A strict-correlation bound on the ground state of three electrons hopping on 9 sites of a square lattice

A finite lattice model has three spin-polarized electrons, at most one per site. The sites are A (0,0), B (1,0), C (2,0), D (3,0), E (0,1), F (1,1), G (2,1), H (0,2), J (2,2):

  A B C D
  E F G
  H   J

The Coulomb pair energy 36/r is rounded to w = 36, 25, 18, 16, 13, 12, 11, 10 at squared distances r² = 1, 2, 4, 5, 8, 9, 10, 13. A trap 2r² around F gives the rounded site energies v = A 4, B 2, C 4, D 10, E 2, F 0, G 2, H 4, J 4. With n_i counting the particles on site i, the Hamiltonian is Ĥ = T + Σ v_i n_i + W, where W is the total repulsion and T hops with amplitude −t = −10 along the bonds AB, AE, BC, BF, CD, CG, EF, EH, FG, GJ. E₀ is its lowest eigenvalue.

Bounds are rounded outwards (lower ones down, upper ones up). Gaps come from the printed numbers.

The pair energies are
   B  C  D  E  F  G  H  J
A 36 18 12 36 25 16 18 13
B    36 18 25 36 25 16 16
C       36 16 25 36 13 18
D          11 16 25 10 16
E             36 18 36 16
F                36 25 25
G                   16 36
H                      18

Upper bounds. Without hopping, the best configuration (list of occupied sites) is ADH, with repulsion 12 + 18 + 10 = 40 and site energy 18, so E₀ ≤ 58. A trial vector from diagonalizing 84 states gives E₀ ≤ 20.73, with ⟨n⟩ = A 0.24, B 0.25, C 0.40, D 0.29, E 0.45, F 0.10, G 0.31, H 0.29, J 0.66 (rounding makes them total 2.99). Gaps are relative to the 37.27 that hopping gains.

Lower bounds. For any potential u, Ĥ = (T + Σ (v_i + u_i) n_i) + (W − Σ u_i n_i). The first part describes free fermions, and is at least the sum of its lowest filled levels, which are rounded down here. The second is classical, and is at least its minimum over the 84 configurations.
1. Take u = 0. The filled levels sum to −23.58 − 11.83 − 5.68 = −41.09. The classical minimum is 40, at ADH. So E₀ ≥ −1.09 (gap 59%).
2. Take u = −v, which leaves bare hopping. The filled levels sum to −25.75 − 15.21 − 9.07 = −50.03. The classical minimum is 40 + 18 = 58, at ADH. So E₀ ≥ 7.97 (gap 34%).
3. Take the mean field of the trial occupations, Σ_{j≠i} w_ij ⟨n_j⟩, rounded and shifted: u = (12, 21, 15, 5, 10, 36, 27, 7, 0). The filled levels sum to −5.86 − 0.85 + 3.80 = −2.91. The classical minimum is 53 − 53 = 0, at ADF. So E₀ ≥ −2.91 (gap 63%).
4. Maximize over u, which is Kohn–Sham theory with the strictly correlated functional, and round: u = (7, 14, 7, 0, 9, 19, 15, 1, 7). The filled levels sum to −11.91 − 4.61 + 3.69 = −12.83. The classical minimum is 53 − 26 = 27, at ADF (tied with ADJ, AGH, BEJ, BGH, CEJ and DEJ). So E₀ ≥ 14.17 (gap 18%).

Before u is rounded, mixtures of the free ground states and of the classical minima share one density, A 0.32, B 0.28, C 0.40, D 0.19, E 0.41, F 0.15, G 0.40, H 0.40, J 0.45 (uncertified). The determinant of the filled levels is itself a trial state, with energy at most 23.5. The gap of 6.56 has two sources: the trial vector lies 1.62 above step 4's sum of levels and 4.94 above its classical minimum. Eight of the vector's likeliest configurations are
configuration | repulsion W | Σu | W − Σu above its minimum | probability
CEJ | 16 + 18 + 16 = 50 | 23 | 0 | 0.141
DEJ | 11 + 16 + 16 = 43 | 16 | 0 | 0.078
BEJ | 25 + 16 + 16 = 57 | 30 | 0 | 0.064
ACJ | 18 + 13 + 18 = 49 | 21 | 1 | 0.060
CHJ | 13 + 18 + 18 = 49 | 15 | 7 | 0.060
BHJ | 16 + 16 + 18 = 50 | 22 | 1 | 0.053
ADJ | 12 + 13 + 16 = 41 | 14 | 0 | 0.042
DEG | 11 + 25 + 18 = 54 | 24 | 3 | 0.041

Changing the hopping, with u optimized anew and each gap relative to that hopping's gain:
t | E₀ ≥, with u = 0 | E₀ ≥, best u | E₀ ≤ | gap
1 | 41.7 | 55.55 | 57.07 | 163%
2 | 37.5 | 51.38 | 54.08 | 69%
8 | 8.7 | 23.82 | 29.83 | 21%
10 | −1.1 | 14.17 | 20.73 | 18%
20 | −50.8 | −34.43 | −26.96 | 8.8%
80 | −350.6 | −332.40 | −324.66 | 2.0%